From DQG towards DQG+T1+T2, one inequality at a time: the methyl anion (CH₃⁻), (8e, 7o)

The model geometry is C3v, with these bond lengths in Å: each C–H 1.14. Angle: H1–C–H2 100°. H is the Coulomb Hamiltonian of 8 electrons in the 7 natural orbitals of a ¹A′ CASSCF/6-31G solution, with 1 inner orbital (1 a′) kept full. This finite model is defined by its integrals in double precision, and its lower bounds say nothing about the continuum.

Orbitals (Cs labels; main atomic weights):
1 (a′): on C; C 2s 56%, C 2p 36%
2 (a′): σ(C–H); C 2p 45%, H 1s 44%
3 (a′): σ(C–H1); C 2p 48%, H1 1s 35%
4 (a″): σ(C–H2, C–H3); H2/H3 1s 53%, C 2p 47%
5 (a′): σ*(C–H1); C 2p 51%, H1 1s 31%
6 (a″): σ*(C–H2, C–H3); C 2p 51%, H2/H3 1s 46%
7 (a′): σ*(C–H); H 1s 48%, C 2s 30%

The determinant Φ with occupations |2222000⟩ lies at −39.4471 hartree. E is H's lowest singlet eigenvalue, in millihartree (mEh) from there, and −E will be called the correlation energy. Starting from the DQG lower bound, how much does each short violated inequality of type T1 or T2 buy?

Energy bounds are rounded outwards (lower ones down, upper ones up). The gaps and percentages that follow come from the printed numbers.

⟨H⟩ is linear in the one- and two-electron density matrices (the moments), so its minimum under conditions that every state obeys is a lower bound, here certified in interval arithmetic. The minimizing moments are called the optimum. With annihilators a, occupations n = a†a and their total N, ⟨B†B⟩ ≥ 0 for any linear combination B of monomials aa (D), a†a† (Q) or a†a (G). For aaa (T1) or a†aa (T2), the three-electron terms cancel in ⟨B†B + BB†⟩ ≥ 0. The moments are spin-invariant, and obey the sum rules ⟨X(N − 8)⟩ = ⟨XS_z⟩ = 0 for X = 1 or a†a.

Full CI (260 ¹A′ functions) gives a state Ψ with the leading weights |2222000⟩ 0.962, |2202200⟩ 0.0054, |2220020⟩ 0.0054, |2112101⟩ 0.0051, |2121011⟩ 0.0051, |2211110⟩ 0.0039 and occupations 1.994, 1.980, 1.974, 1.974, 0.027, 0.027, 0.023. Ψ proves E ≤ −61.4354 and is numerically exact, so a lower bound's gap to that is its own slack. DQG gives E ≥ −69.07, a gap of 12% of the correlation energy, and DQG+T1+T2 gives E ≥ −61.5920 (0.25%, in 1.4 s). Each step below finds a few monomials that expose a violation in the last optimum, imposes the condition on all their combinations (a small block of its matrix), and minimizes again. Progress is given as a share of the way from DQG to DQG+T1+T2. Moments are uncertified, and those of the DQG optimum include the occupations 1.988, 1.978, 1.971, 1.971, 0.032, 0.032, 0.027.

Step 1. The optimum violates T1 on orbitals 1 [on C], 5 [σ*(C–H1)] and 6 [σ*(C–H2, C–H3)]. For B = a₆↑a₅↑a₁↑ (braces are anticommutators), {B†, B} = n₁↑n₅↑n₆↑ + (1−n₁↑)(1−n₅↑)(1−n₆↑) = 1 − n₁↑ − n₅↑ − n₆↑ + n₁↑n₅↑ + n₁↑n₆↑ + n₅↑n₆↑ has the mean 0.0004 in Ψ, but −0.0007 in that optimum. Then E ≥ −69.06, up by 0.01, and 0.1% of the way.

Step 2. The optimum violates T2 on orbitals 1 [on C], 2 [σ(C–H)] and 7 [σ*(C–H)]. Take B₁ = a†₁↓a₇↑a₂↑ and B₂ = a†₁↓a₇↑a₁↑.
rounded mean of | Ψ | after step 1
{B₁†, B₁} = (1−n₁↓)n₂↑n₇↑ + n₁↓(1−n₂↑)(1−n₇↑) = n₁↓ − n₁↓n₂↑ − n₁↓n₇↑ + n₂↑n₇↑ | 0.0026 | 0.0007
{B₂†, B₂} = n₁↑(1−n₁↓)n₇↑ + (1−n₁↑)n₁↓(1−n₇↑) | 0.0004 | −0.0001
{B₁†, B₂} = [(1−n₁↓)n₇↑ − n₁↓(1−n₇↑)]a†₂↑a₁↑ = −(n₁↓ − n₇↑)a†₂↑a₁↑ | 0.0003 | 0.0011
The last column's −0.0001 for B₂ is already impossible, and the cross term makes it worse. For B = B₁ − B₂, ⟨B†B + BB†⟩ = 0.0007 − 0.0001 − 2×0.0011 = −0.0016, against 0.0024 in Ψ. Then E ≥ −68.99, up by 0.07, and 1.1% of the way.

Step 3. The optimum violates T1 on orbitals 2 [σ(C–H)], 3 [σ(C–H1)], 5 [σ*(C–H1)] and 7 [σ*(C–H)]. Take B₁ = a₅↑a₃↑a₂↑ and B₂ = a₇↑a₃↑a₂↑.
rounded mean of | Ψ | after step 2
{B₁†, B₁} = n₂↑n₃↑n₅↑ + (1−n₂↑)(1−n₃↑)(1−n₅↑) = 1 − n₂↑ − n₃↑ − n₅↑ + n₂↑n₃↑ + n₂↑n₅↑ + n₃↑n₅↑ | 0.0026 | 0.0020
{B₂†, B₂} = n₂↑n₃↑n₇↑ + (1−n₂↑)(1−n₃↑)(1−n₇↑) | 0.0022 | 0.0004
{B₁†, B₂} = [n₂↑n₃↑ − (1−n₂↑)(1−n₃↑)]a†₅↑a₇↑ = −(1 − n₂↑ − n₃↑)a†₅↑a₇↑ | −0.0014 | −0.0017
In the last column the cross term's size exceeds the Cauchy–Schwarz limit √(0.0020×0.0004) = 0.0009. For B = B₁ + B₂, ⟨B†B + BB†⟩ = 0.0020 + 0.0004 − 2×0.0017 = −0.0010, against 0.0020 in Ψ. Then E ≥ −68.97, up by 0.02, and 1.3% of the way.

Step 4. The optimum violates T1 on orbitals 2 [σ(C–H)], 3 [σ(C–H1)], 4 [σ(C–H2, C–H3)], 5 [σ*(C–H1)], 6 [σ*(C–H2, C–H3)] and 7 [σ*(C–H)]. Take B₁ = a₆↑a₃↑a₂↑, B₂ = a₅↑a₄↑a₂↑ and B₃ = a₇↑a₄↑a₂↑.
rounded mean of | Ψ | after step 3
{B₁†, B₁} = n₂↑n₃↑n₆↑ + (1−n₂↑)(1−n₃↑)(1−n₆↑) = 1 − n₂↑ − n₃↑ − n₆↑ + n₂↑n₃↑ + n₂↑n₆↑ + n₃↑n₆↑ | 0.0105 | 0.0109
{B₂†, B₂} = n₂↑n₄↑n₅↑ + (1−n₂↑)(1−n₄↑)(1−n₅↑) | 0.0105 | 0.0108
{B₃†, B₃} = n₂↑n₄↑n₇↑ + (1−n₂↑)(1−n₄↑)(1−n₇↑) | 0.0022 | 0.0003
{B₁†, B₂} = [n₂↑ + (1−n₂↑)]a†₃↑a†₆↑a₅↑a₄↑ = a†₃↑a†₆↑a₅↑a₄↑ | −0.0067 | −0.0078
{B₁†, B₃} = [n₂↑ + (1−n₂↑)]a†₃↑a†₆↑a₇↑a₄↑ = a†₃↑a†₆↑a₇↑a₄↑ | 0.0014 | 0.0016
{B₂†, B₃} = [n₂↑n₄↑ − (1−n₂↑)(1−n₄↑)]a†₅↑a₇↑ = −(1 − n₂↑ − n₄↑)a†₅↑a₇↑ | 0.0014 | 0.0019
For B = B₁ + B₂ − 2B₃, the last column gives ⟨B†B + BB†⟩ = 0.0109 + 0.0108 + 4×0.0003 − 2×0.0078 − 4×0.0016 − 4×0.0019 = −0.0067, against 0.0052 in Ψ. Then E ≥ −68.90, up by 0.07, and 2.3% of the way.

Step 5. The optimum violates T1 on orbitals 1 [on C], 3 [σ(C–H1)], 4 [σ(C–H2, C–H3)], 5 [σ*(C–H1)] and 6 [σ*(C–H2, C–H3)]. Take B₁ = a₄↓a₃↑a₁↑, B₂ = a₄↑a₃↓a₁↑ and B₃ = a₆↓a₅↑a₁↑.
rounded mean of | Ψ | after step 4
{B₁†, B₁} = n₁↑n₃↑n₄↓ + (1−n₁↑)(1−n₃↑)(1−n₄↓) = 1 − n₁↑ − n₃↑ − n₄↓ + n₁↑n₃↑ + n₁↑n₄↓ + n₃↑n₄↓ | 0.9741 | 0.9750
{B₂†, B₂} = n₁↑n₃↓n₄↑ + (1−n₁↑)(1−n₃↓)(1−n₄↑) | 0.9741 | 0.9750
{B₃†, B₃} = n₁↑n₅↑n₆↓ + (1−n₁↑)(1−n₅↑)(1−n₆↓) | 0.0024 | 0.0019
{B₁†, B₂} = [n₁↑ + (1−n₁↑)]a†₃↑a†₄↓a₄↑a₃↓ = a†₃↑a†₄↓a₄↑a₃↓ | −0.0022 | −0.0032
{B₁†, B₃} = [n₁↑ + (1−n₁↑)]a†₃↑a†₄↓a₆↓a₅↑ = a†₃↑a†₄↓a₆↓a₅↑ | −0.0361 | −0.0437
{B₂†, B₃} = [n₁↑ + (1−n₁↑)]a†₃↓a†₄↑a₆↓a₅↑ = a†₃↓a†₄↑a₆↓a₅↑ | 0.0227 | 0.0338
For B = B₁ − B₂ + 19B₃, the last column gives ⟨B†B + BB†⟩ = 0.9750 + 0.9750 + 361×0.0019 + 2×0.0032 − 38×0.0437 − 38×0.0338 = −0.3027, against 0.5846 in Ψ. Then E ≥ −68.83, up by 0.07, and 3.2% of the way.

Step 6. The optimum violates T1 on orbitals 1 [on C], 4 [σ(C–H2, C–H3)], 6 [σ*(C–H2, C–H3)] and 7 [σ*(C–H)]. Take B₁ = a₄↑a₁↓a₁↑, B₂ = a₇↓a₇↑a₄↑ and B₃ = a₆↓a₆↑a₄↑.
rounded mean of | Ψ | after step 5
{B₁†, B₁} = n₁↑n₁↓n₄↑ + (1−n₁↑)(1−n₁↓)(1−n₄↑) = 1 − n₁↑ − n₁↓ − n₄↑ + n₁↑n₁↓ + n₁↑n₄↑ + n₁↓n₄↑ | 0.9841 | 0.9837
{B₂†, B₂} = n₄↑n₇↑n₇↓ + (1−n₄↑)(1−n₇↑)(1−n₇↓) | 0.0125 | 0.0141
{B₃†, B₃} = n₄↑n₆↑n₆↓ + (1−n₄↑)(1−n₆↑)(1−n₆↓) | 0.0038 | 0.0026
{B₁†, B₂} = [n₄↑ + (1−n₄↑)]a†₁↑a†₁↓a₇↓a₇↑ = a†₁↑a†₁↓a₇↓a₇↑ | −0.0001 | 0.0017
{B₁†, B₃} = [n₄↑ + (1−n₄↑)]a†₁↑a†₁↓a₆↓a₆↑ = a†₁↑a†₁↓a₆↓a₆↑ | −0.0350 | −0.0519
{B₂†, B₃} = [n₄↑ + (1−n₄↑)]a†₇↑a†₇↓a₆↓a₆↑ = a†₇↑a†₇↓a₆↓a₆↑ | 0.0036 | 0.0036
For B = B₁ − 3B₂ + 14B₃, the last column gives ⟨B†B + BB†⟩ = 0.9837 + 9×0.0141 + 196×0.0026 − 6×0.0017 − 28×0.0519 − 84×0.0036 = −0.1456, against 0.5596 in Ψ. Then E ≥ −68.81, up by 0.02, and 3.5% of the way.

Step 7. The optimum violates T1 on orbitals 1 [on C], 3 [σ(C–H1)], 5 [σ*(C–H1)] and 7 [σ*(C–H)]. Take B₁ = a₃↑a₁↓a₁↑, B₂ = a₇↓a₇↑a₃↑ and B₃ = a₅↓a₅↑a₃↑.
rounded mean of | Ψ | after step 6
{B₁†, B₁} = n₁↑n₁↓n₃↑ + (1−n₁↑)(1−n₁↓)(1−n₃↑) = 1 − n₁↑ − n₁↓ − n₃↑ + n₁↑n₁↓ + n₁↑n₃↑ + n₁↓n₃↑ | 0.9841 | 0.9835
{B₂†, B₂} = n₃↑n₇↑n₇↓ + (1−n₃↑)(1−n₇↑)(1−n₇↓) | 0.0125 | 0.0137
{B₃†, B₃} = n₃↑n₅↑n₅↓ + (1−n₃↑)(1−n₅↑)(1−n₅↓) | 0.0038 | 0.0028
{B₁†, B₂} = [n₃↑ + (1−n₃↑)]a†₁↑a†₁↓a₇↓a₇↑ = a†₁↑a†₁↓a₇↓a₇↑ | −0.0001 | 0.0015
{B₁†, B₃} = [n₃↑ + (1−n₃↑)]a†₁↑a†₁↓a₅↓a₅↑ = a†₁↑a†₁↓a₅↓a₅↑ | −0.0350 | −0.0524
{B₂†, B₃} = [n₃↑ + (1−n₃↑)]a†₇↑a†₇↓a₅↓a₅↑ = a†₇↑a†₇↓a₅↓a₅↑ | 0.0036 | 0.0038
For B = B₁ − 4B₂ + 14B₃, the last column gives ⟨B†B + BB†⟩ = 0.9835 + 16×0.0137 + 196×0.0028 − 8×0.0015 − 28×0.0524 − 112×0.0038 = −0.1533, against 0.5465 in Ψ. Then E ≥ −68.79, up by 0.02, and 3.7% of the way.

Step 8. The optimum violates T1 on orbitals 1 [on C], 3 [σ(C–H1)], 4 [σ(C–H2, C–H3)], 5 [σ*(C–H1)] and 6 [σ*(C–H2, C–H3)]. Take B₁ = a₆↑a₄↑a₁↑ and B₂ = a₅↑a₃↑a₁↑.
rounded mean of | Ψ | after step 7
{B₁†, B₁} = n₁↑n₄↑n₆↑ + (1−n₁↑)(1−n₄↑)(1−n₆↑) = 1 − n₁↑ − n₄↑ − n₆↑ + n₁↑n₄↑ + n₁↑n₆↑ + n₄↑n₆↑ | 0.0025 | 0.0005
{B₂†, B₂} = n₁↑n₃↑n₅↑ + (1−n₁↑)(1−n₃↑)(1−n₅↑) | 0.0025 | 0.0004
{B₁†, B₂} = [n₁↑ + (1−n₁↑)]a†₄↑a†₆↑a₅↑a₃↑ = a†₄↑a†₆↑a₅↑a₃↑ | −0.0012 | −0.0011
In the last column the cross term's size exceeds the Cauchy–Schwarz limit √(0.0005×0.0004) = 0.0004. For B = B₁ + B₂, ⟨B†B + BB†⟩ = 0.0005 + 0.0004 − 2×0.0011 = −0.0013, against 0.0026 in Ψ. Then E ≥ −68.76, up by 0.03, and 4.1% of the way.

Some later steps, taken in the same way:
step | type | the block's lowest eigenvalue | E ≥ | of the way | gap over −E
10 | T1 | −0.00072 | −68.71 | 4.8% | 12%
15 | T2 | −0.00029 | −68.60 | 6.3% | 12%
20 | T1 | −0.0010 | −68.39 | 9.1% | 11%
30 | T2 | −0.00024 | −68.18 | 12% | 11%
40 | T2 | −0.00037 | −67.98 | 15% | 11%

At step 10, withdrawing the block of step 1, 2, 3, 4, 5, 6, 7 or 8 would cost under 0.01, 0.04, 0.07, 0.09, 0.10, 0.04, 0.03 or 0.02 mEh. After step 40, the whole matrices still have an eigenvalue of −0.0038 in T1 and −0.0059 in T2.